Weighted cluster bounds for the Falicov–Kimball model on a chain with four-rings and four sites per cell at n = 1

Spin-½ electrons move on an infinite one-dimensional lattice with sites A, B, C and D in each cell. Each cell's bonds, with the far end's cell offset in brackets, are of five types:
  α: A–B
  β: A–D
  γ: C–D
  δ: A–A(1)
  ζ: B–D(1)
Coordination numbers are 4 for A, 2 for B, 1 for C, and 3 for D.

  H = −Σ_bonds t↑ T↑_ij + Σ_sites (U/2) q_i²,

with T↑_ij = c†_i↑ c_j↑ + h.c. and q_i = n_i − 1. Here t↑ = 1 and U = 4. There is n = 1 electron per site, with any magnetization, and e is the ground-state energy per site. How well do clusters of 2 to 7 sites bound e from below?

Bounds are rounded outwards (lower ones down, upper ones up), and levels are rounded down unless marked “about”; a tiny safety margin can shift even round values. Unless stated otherwise, gaps and percentages come from the printed numbers.

Single bonds. Sharing each site's terms equally among its bonds writes H as a sum of two-site operators h.
  α, 1 per cell (1 = A, 2 = B): h = −T↑_12 + 0.5 q_1² + q_2². With N = 0 to 4 electrons the lowest levels are 1.5, 0.75 − 0.25√17 ≥ −0.2808, −0.5, 0.75 − 0.25√17 ≥ −0.2808 and 1.5.
  β, 1 per cell (1 = A, 2 = D): h = −T↑_12 + 0.5 q_1² + (2/3) q_2². The levels are 7/6, 7/12 − (1/12)√145 ≥ −0.4202, 7/12 − (1/12)√193 ≥ −0.5744, 7/12 − (1/12)√145 ≥ −0.4202 and 7/6.
  γ, 1 per cell (1 = C, 2 = D): h = −T↑_12 + 2 q_1² + (2/3) q_2². The levels are 8/3, 4/3 − (1/3)√13 ≥ 0.1314, −1/3, 4/3 − (1/3)√13 ≥ 0.1314 and 8/3.
  δ, 1 per cell (1 = A, 2 = A): h = −T↑_12 + 0.5(q_1² + q_2²). The levels are 1, −0.5, 0.5 − 0.5√5 ≥ −0.6181, −0.5 and 1.
  ζ, 1 per cell (1 = B, 2 = D): h = −T↑_12 + q_1² + (2/3) q_2². The levels are 5/3, 5/6 − (1/6)√37 ≥ −0.1805, 5/6 − (1/6)√61 ≥ −0.4684, 5/6 − (1/6)√37 ≥ −0.1805 and 5/3.
The minima add, so e ≥ [−0.5 − 0.5744 − 0.3334 − 0.6181 − 0.4684]/4 ≥ −0.6236.

Upper bounds come from trial states. Uncorrelated sites, filled at random so as to minimize just the on-site terms, have energy 0. A Hartree–Fock state in a doubled cell (local spins up to 0.48, hardly any net spin, densities that differ by up to 0.23 on equivalent sites) gives e ≤ −0.24771. A matrix-product state of bond dimension 16 gives e ≤ −0.24771. A gap is the distance from a lower bound to −0.24771, relative to the energy 0.24771 gained over the uncorrelated sites.

Anderson's clusters. Averaging a ground state over the lattice's symmetries keeps its energy and gives equivalent terms equal means. So if a cluster operator h has the same total coefficient, for each type of term, as one cell of H − μ Σ q_i, then 4e = ⟨h⟩, which is at least the lowest level λ of h over all sectors of particle number and Sᶻ. Each bound has its own best μ, and a cluster's means refer to a mixture of the lowest states of h with the right density. Several clusters (I, II, …) may share h, and then their λ add. In equal sharing, each of them counts once for every symmetric copy that it has per cell. The table gives the lower bound on e when each total is shared equally, and when the shares are optimized. Sites are named by position, so B1 is site B of cell 1.
row | sites | shape | bonds | largest sector | equal weights | optimized | gap | seconds
(a) | A0 C0 D0; A0 B0 D1; A0 B0 A1 | path; path; path | 1β 1γ; 1α 1ζ; 1α 1δ | 9 | −0.48532 | −0.40042 | 62% | 0.3
(b) | A0 B0 A1 D1; B0 A1 C1 D1 | 4-ring; star | 1α 1β 1δ 1ζ; 1β 1γ 1ζ | 36 | −0.37176 | −0.31608 | 28% | 0.3
(c) | A0 B0 A1 C1 D1 | 4-ring, one dangling site | 1α 1β 1γ 1δ 1ζ | 100 | −0.30785 | −0.30763 | 24% | 0.1
(d) | A0 B0 A1 B1 C1 D1 | 4-ring, two dangling sites | 2α 1β 1γ 1δ 1ζ | 400 | −0.30704 | −0.28807 | 16% | 1
(e) | A0 B0 C0 D0 A1 C1 D1 | 4-ring, three dangling sites | 1α 2β 2γ 1δ 1ζ | 1225 | −0.31015 | −0.28790 | 16% | 3
(f) | A0 B0 A1 B1 C1 D1 A2 | 4-ring, three dangling sites | 2α 1β 1γ 2δ 1ζ | 1225 | −0.29793 | −0.25446 | 2.7% | 5
With equal weights (e) loses to some smaller cluster. Optimized, (d) with 6 sites beats every equal-weight row.

Number the sites as listed, from 1. Row (a) has bonds β 13, γ 23 in I, α 12, ζ 23 in II and α 12, δ 13 in III. Its optimized weights, at μ = 0, round to
  h on I = −T↑_13 − T↑_23 + 2 q_2² + 2 q_3².
  h on II = −0.5 T↑_12 − T↑_23 + 2 q_2².
  h on III = −0.5 T↑_12 − T↑_13 + 2 q_1².
With 0, 1, 2, … electrons the lowest levels are about 4.00, 0.83, −0.602, −0.602, −0.602, 0.83, 4.00 on I; 2.00, −0.500, −0.500, −0.500, −0.500, −0.500, 2.00 on II; 2.00, −0.500, −0.500, −0.500, −0.500, −0.500, 2.00 on III. The proved minima give e ≥ [−0.60168 − 0.50001 − 0.50001]/4 ≥ −0.40043. Keeping more decimals of the minima gives −0.40042.

Row (c) has bonds α 12, β 35, γ 45, δ 13, ζ 25. Its optimized weights, at μ = 0, round to
  h = −T↑_12 − T↑_35 − T↑_45 − T↑_13 − T↑_25 + 1.2 q_1² + 0.8 q_3² + 2 q_2² + 2 q_4² + 2 q_5².
The levels are about 8.00, 4.16, 1.75, 0.37, −0.82, −1.231, −0.82, 0.37, 1.75, 4.16, 8.00. The proved minimum gives e ≥ −1.23051/4 ≥ −0.30763.

Row (d) has bonds α 12 34, β 36, γ 56, δ 13, ζ 26. Its optimized weights, at μ = 0, round to
  h = −0.56 T↑_12 − 0.44 T↑_34 − T↑_36 − T↑_56 − T↑_13 − T↑_26 + 2 q_3² + 2 q_2² + 2 q_5² + 2 q_6².
The levels are about 8.00, 4.14, 1.88, −0.13, −1.152, −1.152, −1.152, −1.152, −1.152, −0.13, 1.88, 4.14, 8.00. The proved minimum gives e ≥ −1.15228/4 = −0.28807.

Row (f) has bonds α 12 34, β 36, γ 56, δ 13 37, ζ 26. In its certificate, at μ = 0, h is the sum over rows of the coefficient times the average of the operators.
operators | equal share | mean at equal shares (uncertified) | optimized coefficient, rounded
T↑_ij on α bonds, total −1:
  T↑_12 | 1/2 | 0.36 | −0.51
  T↑_34 | 1/2 | 0.37 | −0.49
T↑_ij on δ bonds, total −1:
  T↑_13 | 1/2 | 0.33 | −0.55
  T↑_37 | 1/2 | 0.44 | −0.45
q_i² on A, total 2:
  q_1² | 1/3 | 0.08 | 0
  q_3² | 1/3 | 0.19 | 2
  q_7² | 1/3 | 0.06 | 0
q_i² on B, total 2:
  q_2² | 1/2 | 0.09 | 2
  q_4² | 1/2 | 0.04 | 0
The terms that leave no choice add −T↑_36 − T↑_56 − T↑_26 + 2 q_5² + 2 q_6².
The levels are about 8.00, 4.19, 2.02, −0.03, −1.018, −1.018, −1.018, −1.018, −1.018, −1.018, −1.018, −0.03, 2.02, 4.19, 8.00. The proved minimum gives e ≥ −1.01784/4 = −0.25446. Equal weights let ⟨q_3²⟩ exceed ⟨q_7²⟩ by 0.13, and the optimum brings both to about 0.13.

Reweighting (f) gains 0.04347, or 87% of its gap at equal weights. By the unrounded bounds of separate runs, reweighting only q_i² gives 99% of that gain, only T↑_ij gives 2% and only q_i gives under 1%. Reweighting all but q_i² gives 2%, all but T↑_ij gives 99% and all but q_i gives over 99%.

The gap 0.00675 of (f) splits among the terms of H by the difference of their uncertified means:
term | coefficient per site | mean in the bound | in the best trial state | part of the gap
T↑_ij on α bonds | −0.25 | 0.3507 | 0.3321 | 0.0047
T↑_ij on β bonds | −0.25 | 0.3129 | 0.3006 | 0.0031
T↑_ij on γ bonds | −0.25 | 0.3940 | 0.3934 | 0.0002
T↑_ij on δ bonds | −0.25 | 0.3257 | 0.2926 | 0.0083
T↑_ij on ζ bonds | −0.25 | 0.3482 | 0.3415 | 0.0017
q_i² on A | 0.5 | 0.1287 | 0.1160 | −0.0064
q_i² on B | 0.5 | 0.0728 | 0.0684 | −0.0022
q_i² on C | 0.5 | 0.0451 | 0.0437 | −0.0007
q_i² on D | 0.5 | 0.1104 | 0.1066 | −0.0019

Result: −0.25446 ≤ e ≤ −0.24771, a gap of 2.7%. The lower bound comes from row (f), as worked above.